Thermal magnetization of the spin-½ transverse-field Ising ferromagnet on the edge-decorated diamond lattice at T = 6

The infinite edge-decorated diamond lattice has sites A to F in each cell (x,y,z). The bonds are A–B, A–F(0,0,−1), B–C, B–D, B–E(−1,0,0), C–F(0,−1,0), D–F, E–F and their translates, where a bare letter means cell 0. Each site has Pauli matrices X, Y, Z, and H is the sum of −XᵢXⱼ over bonds and −4 Zᵢ over sites. Bound ⟨Z₁⟩, where spin 1 is on A, in any equilibrium state at temperature T = 6 that has all of H's symmetries.

Bounds are rounded outwards (lower ones down, upper ones up), unless marked "about". Gaps come from the printed numbers.

In equilibrium no local operator a can lower the free energy, which gives the energy–entropy balance ⟨a†[H,a]⟩/T ≥ ⟨a†a⟩ ln(⟨a†a⟩/⟨aa†⟩). The right side is convex, and so at least its tangent (1 + t)⟨a†a⟩ − c⟨aa†⟩ whenever c ≥ eᵗ.

Number the nearby sites 2 = B, 3 = F(0,0,−1), 4 = C, 5 = D, 6 = E(−1,0,0). Then [H, X₁] = −8iY₁ and [H, Z₁] = 2iY₁X₂ + 2iY₁X₃, and so on. Symmetry, with complex conjugation, reduces the averages needed below to m₁ = ⟨Z₁⟩, m₂ = ⟨X₁X₂⟩, m₃ = ⟨Y₁Y₂⟩, m₄ = ⟨Z₁Z₂⟩, m₅ = ⟨X₁X₄⟩, m₆ = ⟨X₂X₃⟩ and m₇ = ⟨Z₁X₂X₃⟩. Each inequality is scaled to whole numbers.

For a lower bound:
a = Z₂ + iX₁Y₂ − iY₁X₂ − Z₁ has ⟨a†a⟩ = 4 + 4m₂ + 4m₃ − 4m₄, ⟨aa†⟩ = 4 − 4m₂ − 4m₃ − 4m₄ and ⟨a†[H,a]⟩ = 8 + 24m₂ + 8m₃ − 8m₄ + 12m₅ + 4m₆, and with t = 1/2, c = 5/3 gives 3 − 13m₂ − 17m₃ − 3m₄ + 3m₅ + m₆ ≥ 0.
a = X₁ + iY₁ has ⟨a†a⟩ = 2 − 2m₁, ⟨aa†⟩ = 2 + 2m₁ and ⟨a†[H,a]⟩ = −16 + 16m₁ + 4m₂, and with t = −1, c = 3/8 gives −23 + 41m₁ + 8m₂ ≥ 0.
Stationarity, ⟨[H, Y₁X₂]⟩ = 0, gives m₁ − 4m₂ + 4m₃ + m₇ = 0.
Added with weights 2, 8, 9, these make −178 + 337m₁ + 2m₂ + 2m₃ − 6m₄ + 6m₅ + 2m₆ + 9m₇ ≥ 0. As no m exceeds 1 in size, m₁ ≥ 151/337, about 0.448.

For an upper bound:
a = X₁ − iY₁ has ⟨a†a⟩ = 2 + 2m₁, ⟨aa†⟩ = 2 − 2m₁ and ⟨a†[H,a]⟩ = 16 + 16m₁ + 4m₂, and with t = 3/2, c = 9/2 gives 10 − 17m₁ + m₂ ≥ 0.
As no m exceeds 1 in size, m₁ ≤ 11/17, about 0.647.

Imposing this for every a on k connected sites, at 12 equally spaced t up to ±1.375, with stationarity and positive density matrices on k + 1 sites, is a semidefinite program. Gaps are relative to the last interval's midpoint, 0.573.
k | shapes of k sites | unknown averages | m₁ ≥ | m₁ ≤ | gap | time
1 | 2 | 5 | 0.415 | 0.633 | 38% | 0.1 s
2 | 1 | 21 | 0.542 | 0.589 | 8.2% | 0.2 s
3 | 2 | 71 | 0.561 | 0.584 | 4.0% | 2 s

At k = 3, the range is [−1.000, 1.000] without the balance inequalities, [0.561, 0.986] with only the negative t, [0.377, 0.584] with only the positive t, and [0.557, 0.596] with four t up to ±1.125. Leaving out stationarity gives [0.550, 0.588]. At other temperatures, with the t spaced to suit, it is [0.164, 0.166] at T = 24, [0.316, 0.324] at T = 12, [0.808, 0.864] at T = 3 and [0.927, 0.978] at T = 3/2.